Raising a 2-RDM bound without knowing the answer: the valence electrons of FeH₂⁺ with its Fe–H2 and Fe–H3 bonds stretched to 2.15 Å

FeH₂⁺, linear at the metal, with its Fe–H2 and Fe–H3 bonds stretched from 1.60 to 2.15 Å. It lies along z. We keep 9 electrons in 8 localized ROHF/def2-SVP orbitals of the sextet, and freeze the other 18. Filled in the mean field: 1 = dδ(Fe), 2 = σ(Fe–H2). Half filled: 3 = dz²(Fe), 4 = s(H3), 5 = dyz(Fe), 6 = dδ′(Fe), 7 = dxz(Fe). Empty: 8 = σ*(Fe–H2).

H = Σ h_pq E_pq + ½ Σ (pq|rs)(E_pq E_rs − δ_qr E_ps), where E_pq = a_p†a_q + b_p†b_q, and a and b annihilate up and down electrons. Our bounds are for this finite model, defined by these rounded integrals, with h_pq = h_qp, (pq|rs) = (qp|rs) = (rs|pq) and all others zero. Repulsion integrals under 4 were replaced by their mean field. All energies are in millihartree.
h11 = −5991, h22 = −3042, h33 = −6021, h44 = −2712, h55 = −6079, h66 = −6049, h77 = −6079, h88 = −2782, h23 = −429, h24 = −17, h28 = −345, h34 = 64, h38 = −235, h48 = −141
(11|11) = 907, (11|22) = 311, (11|33) = 832, (11|44) = 258, (11|55) = 851, (11|66) = 880, (11|77) = 851, (11|88) = 317, (22|22) = 410, (22|33) = 322, (22|44) = 178, (22|55) = 320, (22|66) = 312, (22|77) = 320, (22|88) = 330, (33|33) = 919, (33|44) = 268, (33|55) = 879, (33|66) = 843, (33|77) = 879, (33|88) = 318, (44|44) = 585, (44|55) = 267, (44|66) = 258, (44|77) = 267, (44|88) = 235, (55|55) = 940, (55|66) = 864, (55|77) = 867, (55|88) = 318, (66|66) = 933, (66|77) = 864, (66|88) = 317, (77|77) = 940, (77|88) = 318, (88|88) = 308
(13|13) = 40, (15|15) = 36, (16|16) = 20, (17|17) = 36, (18|18) = 5, (23|23) = 12, (24|24) = 24, (25|25) = 4, (27|27) = 4, (28|28) = 93, (35|35) = 26, (36|36) = 41, (37|37) = 26, (38|38) = 9, (48|48) = 34, (56|56) = 37, (57|57) = 37, (58|58) = 4, (67|67) = 37, (68|68) = 5, (78|78) = 4
(11|23) = 63, (11|28) = 70, (11|34) = −16, (11|38) = 39, (11|48) = 17, (22|24) = −49, (22|28) = −84, (22|38) = 17, (22|48) = 33, (33|23) = 75, (33|28) = 66, (33|34) = −18, (33|38) = 48, (33|48) = 17, (44|23) = 15, (44|24) = 67, (44|28) = 18, (44|34) = 6, (44|38) = 7, (44|48) = −89, (55|13) = 13, (55|23) = 71, (55|28) = 68, (55|34) = −17, (55|36) = 13, (55|38) = 45, (55|48) = 17, (66|23) = 65, (66|28) = 71, (66|34) = −17, (66|38) = 41, (66|48) = 17, (77|13) = −13, (77|23) = 71, (77|28) = 68, (77|34) = −17, (77|36) = −13, (77|38) = 45, (77|48) = 17, (88|23) = 4, (88|24) = −20, (88|28) = −52, (88|38) = 12, (88|48) = 17
(12|18) = 4, (13|57) = −13, (15|35) = −6, (15|37) = 7, (15|67) = 16, (17|35) = 7, (17|37) = 6, (17|56) = −16, (23|24) = 4, (23|28) = 13, (23|38) = 8, (24|28) = 28, (24|48) = −18, (25|58) = 4, (26|68) = 4, (27|78) = 4, (28|38) = −8, (28|48) = −15, (35|56) = −7, (35|67) = −7, (36|57) = 13, (37|56) = −7, (37|67) = 7

We want a good lower bound on the energy E of the lowest sextet, and will compare with a trial state only at the end. The variational 2-RDM (two-electron reduced density matrix) lower bound, or bootstrap, is a semidefinite program. Its unknowns are the one- and two-body moments (expectation values), and it minimizes ⟨H⟩ under conditions that the true state meets. The moments that it finds, the minimizer, need not be those of any state. They can be taken real, and averaged over spin rotations and the changes of orbitals' signs that leave H unchanged. For an open shell, averaging over rotations makes the program smaller but the bound weaker. We start with the sum rules ⟨N⟩ = 9, ⟨E_pq N⟩ = 9⟨E_pq⟩ and ⟨S²⟩ = 35/4, and with ⟨O†O⟩ ≥ 0 for every O that removes two electrons (the P condition), adds two (Q) or moves one (G). At each step we try further conditions, going on to larger ones, up to a limit, if none gains much. We shortlist them by their results, and from that list keep the cheapest that gains at least two thirds as much as the best.

For orbital 1, say, α1 = a1†a1, β1 = b1†b1, α1′ = 1 − α1, n1 = E11, m1 = 2 − n1, q1 = n1 − 1, S1 is its spin, and z1, s1 and d1 project on zero, single and double occupation. Numbers are computed in floating point unless they are called proved. Proved bounds are rounded outwards. Unproved energies and gains can be off by 1 in their last digit, as we round them so that they add up. Working uses the printed numbers, an expectation value given without working uses the unrounded moments, and a 0 may be a small number rounded.

Step 1. P, Q and G give −26388.730. We show a few of the moments, rounded, in units of 10⁻⁴.
moment | meaning | minimizer
m1 | holes in dδ(Fe) | 7801
m2 | holes in σ(Fe–H2) | 2699
n8 | electrons in σ*(Fe–H2) | 2227
m2n8 | holes in σ(Fe–H2) times electrons in σ*(Fe–H2) | 3348
m1q6 | holes in dδ(Fe) times excess electrons in dδ′(Fe) | 3252
m1m2 | holes in dδ(Fe) times holes in σ(Fe–H2) | 2424
S3·S6 | spin correlation of dz²(Fe) and dδ′(Fe) | 1714
S4·S6 | spin correlation of s(H3) and dδ′(Fe) | 1695
S5·S7 | spin correlation of dyz(Fe) and dxz(Fe) | 1664
E82² | a pair from σ(Fe–H2) to σ*(Fe–H2) | −3718
E42 | an electron from σ(Fe–H2) to s(H3) | 1848
E84 | an electron from s(H3) to σ*(Fe–H2) | 1738

Erdahl's T1 condition is ⟨O†O + OO†⟩ ≥ 0 for any sum O of products of three annihilators. The three-body terms cancel. T2 is like T1, but for products of a creator followed by two annihilators. The negative eigenvalues of the whole T1 matrix, over spin orbitals, add up to −8900 in those units, with most weight on products of the orbitals 248 (11%), 458 (8%), 478 (8%) and 128 (7%). Those of T2 add up to −46810, led by 8†28 (4%), 8†48 (3%), 8†38 (3%) and 4†28 (2%).

To find the numbered tests, we scan thousands of simple inequalities at the minimizer, and pick a few that it breaks, favouring short ones with a large estimated gain.

(1) W = 2 S4·S8 − S1·S8 vanishes unless σ*(Fe–H2) has an unpaired electron. If only orbital 4 has one too, W ≥ −3/2, and if only 1 has, W ≥ −¼. If both have, W is ¼ in the quartet and −¼ ± ½√7 in the doublets. So, rounding down, W ≥ −(13/8) s8.
⟨(13/8) s8 + 2 S4·S8 − S1·S8⟩ = (13/8)(897) + 2(−831) − 470 ≈ −674, which is impossible.

(2) X = m1 − q6, or 3 less the electrons in dδ(Fe) and dδ′(Fe), takes integer values, so X² ≥ X.
⟨X⟩ = ⟨m1 − q6⟩ = 7801 − 2133 = 5668
⟨X²⟩ = ⟨1 + m1 + 2 z1 − s6 − 2 m1q6⟩ = 10000 + 7801 + 2(4) − 7861 − 2(3252) = 3444
⟨½X(X − 1)⟩ = ½(3444) − ½(5668) = −1112, which is impossible.

(3) The spin of dyz(Fe) can couple to σ(Fe–H2) only while that holds one electron, and S2·S5 is −¾ in a singlet and ¼ in a triplet. So S2·S5 ≤ ¼ s2.
⟨¼ s2 − S2·S5⟩ = ¼(1487) − 588 ≈ −216, which is impossible.

Braces limit O to some orbitals. Three sets in braces give the orbitals for each of O's three factors. Doublet or quartet limits O to that spin. We can ask that a few orbitals have a positive reduced density matrix, with only the electron numbers and spins that the other orbitals can complete. Its higher moments are new unknowns, shared with any other condition on those orbitals.
A condition's cost is its number of Lagrange multipliers: one for an equation or inequality, and r(r + 1)/2 for each spin block with r rows, which makes 6304 for P, Q and G. Its least eigenvalue is that of its matrix at the current minimizer, in the moments' units, with a row for each distinct product of operators. Its gain is the rise in the bound when we add it and solve again. A density matrix has a row for each allowed state. Higher moments are chosen to make the least eigenvalue as large as possible, even where kept conditions share them.
To search for good orbitals for a type of condition, we estimate the gains of many choices, solve with up to three of the most promising, and list the best. Other candidates may just take the orbitals of a numbered test. In all we solve with 13 conditions, and list 9.
condition | cost | least eigenvalue | gain
(2) alone | 1 | – | 4.469
density matrix of {1,6} | 14 | −223 | 4.469
quartet T2 on {3,4,8} | 45 | −265 | 1.093
(3) for every choice of orbitals | 56 | – | 0.624
density matrix of {1,4,8} | 76 | −61 | 1.736
doublet T2 on {2,8}†{4,8}{5,7} | 136 | −251 | 0.443
(1) for every choice of orbitals | 336 | – | 0.634
T1 on {2,8}{2,4,8}{3,4,6,7,8} | 583 | −417 | 6.648
T2 on {2,3,4,7,8}†{8}{2,3,4} | 585 | −310 | 1.965
We keep (2) alone, and the bound rises to −26384.261.

Step 2. The unit is now 10⁻³. From here on we mostly pick moments that have changed a lot, or that a test below depends on.
moment | meaning | last minimizer | minimizer
m1q6 | holes in dδ(Fe) times excess electrons in dδ′(Fe) | 325 | 189
m1q7 | holes in dδ(Fe) times excess electrons in dxz(Fe) | 158 | 256
q5q7 | excess electrons in dyz(Fe) times excess electrons in dxz(Fe) | 15 | 130
S2·S4 | spin correlation of σ(Fe–H2) and s(H3) | −11 | −1
E51E76 | electrons from dδ(Fe) to dyz(Fe) and from dδ′(Fe) to dxz(Fe) | −110 | −167

The negative eigenvalues of T1 add up to −938, led by 248 (11%), 268 (9%), 128 (8%) and 468 (7%). Those of T2 add up to −4846, led by 8†28 (4%), 8†48 (3%), 8†38 (3%) and 8†18 (2%).

(4) X = m1 − q6 − q7, or 4 less the electrons in dδ(Fe), dδ′(Fe) and dxz(Fe), takes integer values, so X² ≥ X.
⟨X⟩ = ⟨m1 − q6 − q7⟩ = 793 − 188 − 214 = 391
⟨X²⟩ = ⟨2 + m1 + 2 z1 − s6 − s7 − 2 m1q6 − 2 m1q7 + 2 q6q7⟩ = 2000 + 793 + 2(1) − 811 − 786 − 2(189) − 2(256) + 2(−39) = 230
⟨½X(X − 1)⟩ = ½(230) − ½(391) = −80.5, which is impossible.

(5) An odd number of electrons in σ(Fe–H2), s(H3) and σ*(Fe–H2) leaves a net spin. With Y = m2 − q4 − n8 and T = S2 − S4 − S8, Y + 2Tz is odd, so its square is at least 1, and averaging over rotations gives 3Y² + 4T² ≥ 3.
⟨Y²⟩ = ⟨1 + m2 + n8 + 2 z2 − s4 + 2 d8 − 2 m2q4 − 2 m2n8 + 2 q4n8⟩ = 1000 + 276 + 226 + 2(63) − 896 + 2(69) − 2(33) − 2(341) + 2(−45) = 32
⟨T²⟩ = ⟨¾ s2 + ¾ s4 + ¾ s8 − 2 S2·S4 − 2 S2·S8 + 2 S4·S8⟩ = ¾(151) + ¾(896) + ¾(88) − 2(−1) − 2(17) + 2(−80) ≈ 659
⟨3Y² + 4T² − 3⟩ = 3(32) + 4(659) − 3000 = −268, which is impossible.

We solve with 13 conditions, and list 9.
condition | cost | least eigenvalue | gain
(4) for every choice of orbitals | 56 | – | 3.182
density matrix of {2,4,8} | 76 | −2.8 | 4.665
density matrix of {1,6,7} | 76 | −5.4 | 1.027
(5) for every choice of orbitals | 168 | – | 0.174
quartet T2 on {2,3,4,8} | 300 | −51 | 2.347
T1 on {2,8}{2,4,8}{3,4,6,7,8} | 583 | −36 | 6.836
doublet T2 on {2,8}†{2,4,8}{5,6,7} | 666 | −44 | 1.379
T1 on {4,8}{2,3,4}{2,6,7,8} | 808 | −42 | 6.619
T2 on {1,3,5,7,8}†{2,8}{2,4,8} | 940 | −39 | 1.689
We keep the density matrix of {2,4,8}, and the bound rises to −26379.596.

Step 3.
moment | meaning | last minimizer | minimizer
n8 | electrons in σ*(Fe–H2) | 226 | 214
S1·S8 | spin correlation of dδ(Fe) and σ*(Fe–H2) | 54 | 51
S3·S4 | spin correlation of dz²(Fe) and s(H3) | 40 | −47
S4·S8 | spin correlation of s(H3) and σ*(Fe–H2) | −80 | −49
E82² | a pair from σ(Fe–H2) to σ*(Fe–H2) | −370 | −388

The negative eigenvalues of T1 add up to −739, led by 128 (10%), 268 (8%), 258 (7%) and 278 (7%). Those of T2 add up to −4187, led by 6†34 (2%), 2†25 (2%), 2†27 (2%) and 8†18 (2%).

(6) The spin of dδ(Fe) can couple to σ*(Fe–H2) only while that holds one electron. So S1·S8 ≤ ¼ s8.
⟨¼ s8 − S1·S8⟩ = ¼(105) − 51 = −24.75, which is impossible.

T2′ extends T2 by letting each of its two squares add its own single annihilators, on any of the same orbitals, to O. The Brillouin conditions are ⟨[H, E_pq]⟩ = 0, which holds in any eigenstate.
We solve with 24 conditions, and list 12. From a long list like this one we also drop some at random, but never the best of all.
condition | cost | least eigenvalue | gain
density matrix of {1,8} | 14 | −13 | 0.209
Brillouin conditions | 28 | – | 0.203
(6) for every choice of orbitals | 56 | – | 1.115
doublet T2 on {2,3,4,8}†{1}{2,4,8} | 300 | −47 | 0.608
T2 on {2,8}†{1,5}{2,4,8} | 378 | −26 | 0.426
T1 on {2,8}{2,4,8}{3,4,6,7,8} | 583 | −31 | 2.366
T2 on {1,5,7}†{2,8}{2,3,4} | 681 | −37 | 1.686
T1 on {2,8}{1,5,7}{2,3,4,8} | 786 | −36 | 1.610
quartet T2 on {1,2,3,4,8} | 1275 | −22 | 0.266
T2′ on {2,3,4}†{1,5,7}{2,3,4} | 2589 | −71 | 0.990
T1 on {1,2,4,5,6,8} | 2695 | −35 | 1.483
T1 on {1,2,3,4,5,7,8} | 6958 | −38 | 3.279
We keep T1 on {2,8}{2,4,8}{3,4,6,7,8}, and the bound rises to −26377.230.

Step 4. The unit is now 10⁻⁴.
moment | meaning | last minimizer | minimizer
S2·S3 | spin correlation of σ(Fe–H2) and dz²(Fe) | −338 | −129
S3·S4 | spin correlation of dz²(Fe) and s(H3) | −472 | −270
S4·S5 | spin correlation of s(H3) and dyz(Fe) | 1706 | 1776
S5·S8 | spin correlation of dyz(Fe) and σ*(Fe–H2) | 402 | 488
E82 | an electron from σ(Fe–H2) to σ*(Fe–H2) | 360 | 366

The negative eigenvalues of T1 add up to −3677, led by 128 (19%), 258 (18%), 148 (14%) and 458 (13%). Those of T2 add up to −25489, led by 2†25 (3%), 8†58 (3%), 8†18 (3%) and 2†12 (2%).

(7) Let T = S1 + S5, the spin of dδ(Fe) and dyz(Fe), and R = S − T. They must couple to spin 5/2, so T·S = ½(S² + T² − R²) is 0 if T² = 0, and otherwise has these ranges: T² = ¾, −5/4 to 7/4; T² = 2, −5/2 to 7/2. So 7 + 14 T² − 10 T·S ≥ 0.
⟨T²⟩ = ⟨¾ s1 + ¾ s5 + 2 S1·S5⟩ = ¾(7733) + ¾(7793) + 2(1306) = 14256.5
⟨T·R⟩ = ⟨S1·S2 + S1·S3 + S1·S4 + S1·S6 + S1·S7 + S1·S8 + S2·S5 + S3·S5 + S4·S5 + S5·S6 + S5·S7 + S5·S8⟩ = 550 + 1739 + 1729 + 1469 + 1295 + 485 + 600 + 1420 + 1776 + 1385 + 1705 + 488 = 14641
With T·S = T² + T·R, ⟨7 + 14 T² − 10 T·S⟩ = ⟨7 + 4 T² − 10 T·R⟩ = 70000 + 4(14256.5) − 10(14641) = −19384, which is impossible.

(8) While dyz(Fe) holds one electron, the other orbitals have spin 2 or 3, to make 5/2 in all. Then S5·S = ½(S² + S5² − (S − S5)²) is 7/4 or −5/4. So S5·S ≤ (7/4) s5.
⟨S5·S⟩ = ⟨¾ s5 + S1·S5 + S2·S5 + S3·S5 + S4·S5 + S5·S6 + S5·S7 + S5·S8⟩ = ¾(7793) + 1306 + 600 + 1420 + 1776 + 1385 + 1705 + 488 ≈ 14525
⟨(7/4) s5 − S5·S⟩ = (7/4)(7793) − 14525 ≈ −887, which is impossible.

Three-positivity is ⟨O†O⟩ ≥ 0 for every O with terms of degree one and three, with the three-body moments as new unknowns.
We solve with 9 conditions, and list 8.
condition | cost | least eigenvalue | gain
(7) alone | 1 | – | 1.021
(8) alone | 1 | – | 0.559
(8) for every choice of orbitals | 8 | – | 1.483
(7) for every choice of orbitals | 28 | – | 2.147
doublet T2 on {1,2,8}†{1,2,4,8}{1,2,4,5,8} | 2628 | −348 | 0.880
three-positivity on {2,4,5,8} | 5732 | −287 | 0.851
T1 on {1,2,3,4,5,7,8} | 6958 | −393 | 1.645
T2 on {1,2,3,4,5,8}†{1,2,5}{1,4,5,8} | 8745 | −512 | 1.217
We keep (8) for every choice of orbitals, and the bound rises to −26375.747.

Step 5.
moment | meaning | last minimizer | minimizer
q3 | excess electrons in dz²(Fe) | 1416 | 1460
s7 | dxz(Fe) singly occupied | 7772 | 7779
S1·S2 | spin correlation of dδ(Fe) and σ(Fe–H2) | 550 | 147
S3·S4 | spin correlation of dz²(Fe) and s(H3) | −270 | 1337
E31E57 | electrons from dδ(Fe) to dz²(Fe) and from dxz(Fe) to dyz(Fe) | 342 | 395

The negative eigenvalues of T1 add up to −2151, led by 128 (22%), 258 (16%), 148 (14%) and 268 (11%). Those of T2 add up to −17629, led by 2†25 (3%), 5†28 (3%), 8†18 (2%) and 1†24 (2%).

(9) X = q3 + q7, the electrons in dz²(Fe) and dxz(Fe) less 2, takes integer values, so X² ≥ X.
⟨X⟩ = ⟨q3 + q7⟩ = 1460 + 2219 = 3679
⟨X²⟩ = ⟨2 − s3 − s7 + 2 q3q7⟩ = 20000 − 8527 − 7779 + 2(−648) = 2398
⟨½X(X − 1)⟩ = ½(2398) − ½(3679) = −640.5, which is impossible.

We solve with 7 conditions, and list 6.
condition | cost | least eigenvalue | gain
(9) alone | 1 | – | 0.770
density matrix of {3,7} | 14 | −128 | 0.770
(7) for every choice of orbitals | 28 | – | 0.723
T2 on {2,3,5,7}†{1,5,7}{1,6,7} | 1896 | −340 | 1.910
T1 on {2,3,5,8}{1,2,4,6,7}{1,4,5,7,8} | 9403 | −252 | 0.673
quartet T2 on {1,2,3,4,5,6,7} | 10878 | 373 | 0.000
We keep T2 on {2,3,5,7}†{1,5,7}{1,6,7}, and the bound rises to −26373.837.

Step 6.
moment | meaning | last minimizer | minimizer
m2 | holes in σ(Fe–H2) | 2505 | 2477
s3 | dz²(Fe) singly occupied | 8527 | 7936
m1q3 | holes in dδ(Fe) times excess electrons in dz²(Fe) | 798 | 1841
E31 | an electron from dδ(Fe) to dz²(Fe) | −3 | 9
E52E45 | electrons from σ(Fe–H2) to dyz(Fe) and from dyz(Fe) to s(H3) | −674 | −862

The negative eigenvalues of T1 add up to −1863, led by 128 (23%), 258 (17%), 148 (13%) and 118 (10%). Those of T2 add up to −15674, led by 2†25 (3%), 8†18 (3%), 5†28 (2%) and 7†16 (2%).

(10) This tests the amplitude for moving an electron from σ(Fe–H2) to s(H3) with the T2 operators u = a5†a2a8, v = b5†b2a8, w = a5†a4a8 and x = b5†b4a8, writing (u,v) for ⟨u†v + vu†⟩.
(u,u) = ⟨α2α5′α8 + α2′α5α8′⟩ = ⟨¼ m2 + ¼ n8 + ¼ m2q5 − ¼ m2n8 − ¼ q5n8 − ⅓ S2·S5 + ⅓ S2·S8 − ⅓ S5·S8⟩ = 229
(v,v) = ⟨β2β5′α8 + β2′β5α8′⟩ = ⟨¼ m2 + ¼ n8 + ¼ m2q5 − ¼ m2n8 − ¼ q5n8 − ⅓ S2·S5 − ⅓ S2·S8 + ⅓ S5·S8⟩ = 288
(w,w) = ⟨α4α5′α8 + α4′α5α8′⟩ = ⟨¼ − ¼ q4 + ¼ q5 − ¼ q4q5 + ¼ q4n8 − ¼ q5n8 − ⅓ S4·S5 + ⅓ S4·S8 − ⅓ S5·S8⟩ = 2136
(x,x) = ⟨β4β5′α8 + β4′β5α8′⟩ = ⟨¼ − ¼ q4 + ¼ q5 − ¼ q4q5 + ¼ q4n8 − ¼ q5n8 − ⅓ S4·S5 − ⅓ S4·S8 + ⅓ S5·S8⟩ = 2587
(u,v) = ⟨a2†b5†b2a5⟩ = ⟨−⅔ S2·S5⟩ = −294
(u,w) = ⟨−a4†a2α5 + a4†a2α8⟩ = ⟨−⅙ E42 − ⅙ E42q5 + ⅙ E42n8 + ⅙ E52E45 − ⅙ E82E48⟩ = −465
(u,x) = ⟨a5†b4†b5a2⟩ = ⟨⅙ E42 + ⅙ E42q5 + ⅓ E52E45⟩ = 157
(v,w) = ⟨a4†b5†b2a5⟩ = ⟨⅙ E42 + ⅙ E42q5 + ⅓ E52E45⟩ = 157
(v,x) = ⟨−b4†b2β5 + b4†b2α8⟩ = ⟨−⅙ E42 − ⅙ E42q5 + ⅓ E42n8 + ⅙ E52E45 + ⅙ E82E48⟩ = −500
(w,x) = ⟨a4†b5†b4a5⟩ = ⟨−⅔ S4·S5⟩ = −854
For O = 5u + 5v + w + x, (O,O) = 25(229) + 25(288) + 2136 + 2587 + 50(−294) + 10(−465) + 10(157) + 10(157) + 10(−500) + 2(−854) = −5270, which is impossible.

condition | cost | least eigenvalue | gain
(9) alone | 1 | – | 0.060
T2 on {5}†{8}{2,4} | 13 | −115 | 0.017
T1 on {1,2,5}{2,6,8}{1,2,4,8} | 1299 | −236 | 0.305
doublet T2 on {1,3,5,6,7}†{1,3,5,7}{3,4,5,6,7} | 12090 | −538 | 6.665
T2 on {1,3,5,6,7}†{1,3,5,7}{3,4,5,6,7} | 14575 | −538 | 6.665
We keep doublet T2 on {1,3,5,6,7}†{1,3,5,7}{3,4,5,6,7}, and the bound rises to −26367.172.

Step 7. The unit is now 10⁻³.
moment | meaning | last minimizer | minimizer
q3 | excess electrons in dz²(Fe) | 204 | 105
s3 | dz²(Fe) singly occupied | 794 | 893
m1q5 | holes in dδ(Fe) times excess electrons in dyz(Fe) | 215 | 228
q5q6 | excess electrons in dyz(Fe) times excess electrons in dδ′(Fe) | −12 | −21
E32 | an electron from σ(Fe–H2) to dz²(Fe) | 59 | 71

The negative eigenvalues of T1 add up to −195, led by 258 (25%), 128 (21%), 447 (12%) and 148 (9%). Those of T2 add up to −1334, led by 7†28 (4%), 3†28 (4%), 2†25 (4%) and 5†28 (3%).

(11) X = m1 − q5 − q6, or 4 less the electrons in dδ(Fe), dyz(Fe) and dδ′(Fe), takes integer values, so X² ≥ X.
⟨X⟩ = ⟨m1 − q5 − q6⟩ = 711 − 205 − 184 = 322
⟨X²⟩ = ⟨2 + m1 + 2 z1 − s5 − s6 − 2 m1q5 − 2 m1q6 + 2 q5q6⟩ = 2000 + 711 + 2(0) − 794 − 816 − 2(228) − 2(184) + 2(−21) = 235
⟨½X(X − 1)⟩ = ½(235) − ½(322) = −43.5, which is impossible.

We solve with 12 conditions, and list 10.
condition | cost | least eigenvalue | gain
(11) alone | 1 | – | 0.227
Brillouin conditions | 28 | – | 0.017
(11) for every choice of orbitals | 56 | – | 0.883
density matrix of {2,3,4,8} | 372 | −2.1 | 2.002
three-positivity on {2,3,4,8} | 5732 | −16 | 1.979
T2 on {1,3,5,6,7}†{2,3,8}{1,4,5,8} | 8210 | −25 | 0.747
T2 on {1,3,5,6,7}†{1,3,5,7}{3,4,5,6,7} | 14575 | 0 | 0.000
all of T1 | 15792 | −24 | 0.885
T2′ on {2,3,4,5,7,8}†{2,3,4,8}{2,4,5,7,8} | 23271 | −43 | 3.484
T2 on {2,3,4,5,6,7,8}†{2,4,7,8}{1,2,3,4,5,8} | 45402 | −27 | 2.469
The last addition has cut the gain of T2 on {1,3,5,6,7}†{1,3,5,7}{3,4,5,6,7} from 6.665 to 0.000. We keep T2′ on {2,3,4,5,7,8}†{2,3,4,8}{2,4,5,7,8}, and the bound rises to −26363.688.

We stop here, at our limit of seven steps.

How much is still missing? The bound has risen by 25.042, while the sum of T2's negative eigenvalues, in units of 10⁻³, has gone from −4681 to −351. But that sum can't see what T2 itself misses, so a small one doesn't mean a small gap. To know, we need an upper bound.
A configuration lists the number of electrons in each orbital. The upper bound comes from a trial state, here the lowest sextet eigenvector, at −26349.064. Its main configurations, with their weights rounded down, are 22111110 85.5%, 21111111 6.4%, 20111112 3.3%, 21121110 3.2%, 20121111 0.87%, 21211110 0.19%. So the gap was 39.666 and is now 14.624, with 63% of it closed.

These seven additions cost 37925. Leaving out each addition in turn would lose 1.001, 0.019, 0.218, 1.170, 0.000, 7.810 and 3.484. So T2 on {2,3,5,7}†{1,5,7}{1,6,7} could now be dropped. For comparison, P, Q and G would leave 31.241 with all of T1 at a cost of 15792, or 13.703 with all of T2′ at a cost of 164856.

For the member of the multiplet with Sz = S, which S₊ annihilates, instead of the average over rotations, P, Q and G alone would cost 18200 and leave an energy gap of 0.208.

For the conditions that we kept, the Lagrange multipliers write H as a constant plus terms with nonnegative expectation values (a sum-of-squares certificate, too long to print). Rounding them and the trial state, checking in exact arithmetic and rounding the result outwards proves −26363.688 ≤ E ≤ −26349.063.
Evaluating the certificate in the trial state shows where the remaining gap is, rounded so as to add up: 0.167 in P, 0.331 in Q, 1.166 in G, 0.011 in the density matrix of {2,4,8}, 0.085 in T1 on {2,8}{2,4,8}{3,4,6,7,8}, 0.210 in (8) for every choice of orbitals, 11.799 in doublet T2 on {1,3,5,6,7}†{1,3,5,7}{3,4,5,6,7} and 0.855 in T2′ on {2,3,4,5,7,8}†{2,3,4,8}{2,4,5,7,8}. The other conditions have under 0.001 each.